Pairing of 8 active electrons in shells of a circular disc: quasi-spin bounds

Above seven frozen levels, the model keeps five levels at ε = 0, 0.4, 0.6, 2.4, 2.8 (in model units), with room for Ω = 2, 1, 2, 2, 2 time-reversed pairs. All 8 electrons are paired (seniority 0). With p_j pairs in level j, and S₊ = Σ S_j₊ creating a pair in any state,
H = 0.8 p₂ + 1.2 p₃ + 4.8 p₄ + 5.6 p₅ − G S₊S₋, G = 0.5.
Bound the lowest energy E in this sector.

Bounds are rounded outwards (lower ones down, upper ones up), and the terms that go into them to the safe side. Gaps come from the printed numbers, unless stated otherwise.

The levels are quasi-spins 1, 1/2, 1, 1, 1, with S_j₊S_j₋ = p_j(Ω_j − p_j + 1). The Fermi sea p = (2, 1, 1, 0, 0) gives E ≤ 2 − 0.5·(2·1 + 1·1 + 1·2) = −0.5. The total quasi-spin is ≤ 9/2, so its Casimir gives S₊S₋ ≤ 4·6 = 24 and E ≥ 2 − 0.5·24 = −10. The state φ that attains 24 fills each level to 4/9, and has energy (4/9)·24 − 12 ≤ −1.33.

Cauchy–Schwarz. With weights w = 0.25, 0.17, 0.24, 0.18, 0.16 of sum 1, S₊S₋ ≤ Σ S_j₊S_j₋/w_j, so H ≥ Σ f_j(p_j) with convex f_j:
f₁ = −(0.5/0.25) p(3 − p), increments −4.00, 0
f₂ = 0.8 p − (0.5/0.17) p(2 − p), increments −2.14
f₃ = 1.2 p − (0.5/0.24) p(3 − p), increments −2.97, 1.20
f₄ = 4.8 p − (0.5/0.18) p(3 − p), increments −0.76, 4.80
f₅ = 5.6 p − (0.5/0.16) p(3 − p), increments −0.65, 5.60
The 4 smallest increments end at −0.76 (next: −0.65) and give p = (1, 1, 1, 1, 0), so E ≥ −4 − 2.142 − 2.967 − 0.756 + 0 ≥ −9.87.

Pair vibrations (RPA). Close the lowest three levels, with five pairs and energy 3.2. Let b = S_j₋/√Ω_j above and S_j₊/√Ω_j below. Then b†b is at most the number of excitations and [b, b†] ≤ 1, so Bogoliubov's sum of squares for true bosons, if stable, still bounds H from below. Give the bosons the coupling 0.21, and bound the other 0.29 of G by the Casimir. The modes solve
2/z + 1/(z − 0.8) + 2/(z − 1.2) + 2/(4.8 − z) + 2/(5.6 − z) = 1/0.21.
At z = 2.3 the left side is at most 0.8696 + 0.6667 + 1.8182 + 0.8000 + 0.6061 < 1/0.21, so this chemical potential is stable, and the roots below that are ≤ 0.254, 0.916 and 2.3. Their shifts from the closed levels give the zero-point energy, and the missing pair counts at the chemical potential, so E ≥ 3.2 − 2.3 − (0.254 − 0) − (0.916 − 0.8) − (2.3 − 1.2) − 0.29·24 ≥ −7.53.

Barta. No off-diagonal element of H is positive, so E is at least the least local energy Hψ/ψ of any ψ > 0. With the amplitude Π x_j^p_j on each placement of the 4 pairs, Hψ/ψ = Σ 2ε_j p_j − G[4 + (Σ p_j/x_j)(Σ (Ω_j − p_j) x_j)]. For x = 1, 0.797, 0.704, 0.354, 0.354, the five lowest of the 35 fillings p and the highest are
(0, 0, 0, 2, 2): 20.8 − 0.5·(4 + 11.3·4.205) ≥ −4.96
(2, 0, 2, 0, 0): 2.4 − 0.5·(4 + 4.841·2.213) ≥ −4.96
(2, 1, 1, 0, 0): 2 − 0.5·(4 + 4.676·2.12) ≥ −4.96
(1, 1, 2, 0, 0): 3.2 − 0.5·(4 + 5.096·2.416) ≥ −4.96
(0, 0, 2, 2, 0): 12 − 0.5·(4 + 8.4907·3.505) ≥ −4.88
(2, 0, 0, 0, 2): 11.2 − 0.5·(4 + 7.65·2.913) ≥ −1.95
So E ≥ −4.96.

Two-level pieces. Write H as a sum of four pieces, each with one step of the spectrum and a share of G, so that E is at least the sum of their minima. With q pairs above level k, a piece is tridiagonal in q, for two quasi-spins that Perron–Frobenius makes maximal.
k | piece | quasi-spins | q | lowest ≥
1 | 0.8 q − 0.05 S₊S₋ | 1, 7/2 | 2 to 4 | 0.793
2 | 0.4 q − 0.04 S₊S₋ | 3/2, 3 | 1 to 4 | −0.139
3 | 3.6 q − 0.38 S₊S₋ | 5/2, 2 | 0 to 4 | −4.976
4 | 0.8 q − 0.03 S₊S₋ | 7/2, 1 | 0 to 2 | −0.517
Piece 1 has diagonal (0.9, 1.55, 2.4) and off-diagonal −0.05·(√30, √32). Shifted by −0.793, its pivots are 0.107, 0.0561, 0.18 > 0.
Piece 2 has diagonal (0.04, 0.24, 0.6, 1.12) and off-diagonal −0.04·(√30, √48, 6). Shifted by 0.139, its pivots are 0.179, 0.111, 0.0461, 0.010 > 0.
Piece 4 has diagonal (−0.48, 0.29, 1.18) and off-diagonal −0.03·(√32, √30). Shifted by 0.517, its pivots are 0.0370, 0.0286, 0.75 > 0.
Summing all four, E ≥ −4.84.

The projected BCS state (S₁₊ + 0.83 S₂₊ + 0.75 S₃₊ + 0.32 S₄₊ + 0.28 S₅₊)⁴|0⟩/4! has a squared norm of about 3.34, the t⁴ coefficient of (1 + t)² (1 + 0.6889 t) (1 + 0.5625 t)² (1 + 0.1024 t)² (1 + 0.0784 t)². It has ⟨p⟩ ≈ 1.50, 0.660, 1.21, 0.354, 0.279 and, from unrounded values, Σ 2ε_j⟨p_j⟩ ≤ 5.2419 and ⟨S₊S₋⟩ ≥ 18.8565, so E ≤ 5.2419 − 0.5·18.8565 ≤ −4.186. Barta's least and greatest local energies Hψ/ψ for a converged ψ > 0 (35 components, 20 ms) give −4.198 ≤ E ≤ −4.197, with ⟨p⟩ ≈ 1.50, 0.663, 1.21, 0.352, 0.275. That upper bound is a gain of 3.697 on the sea, of which this projected state misses 0.30%.

The column G = 0.5 gives the gap from each lower bound above to −4.197, as a share of that gain. The other two use their own gains, and retuned, unrounded bounds.
method | G = 0.125 | G = 0.5 | G = 2 | time
Casimir | 938% | 157% | 26% | <1 ms
Cauchy–Schwarz | 522% | 153% | 81% | 30 ms
bosons | 138% | 90% | 18% | 0.1 s
Barta | 89% | 21% | 1.3% | 30 ms
two-level pieces | 133% | 17% | 0.74% | 50 ms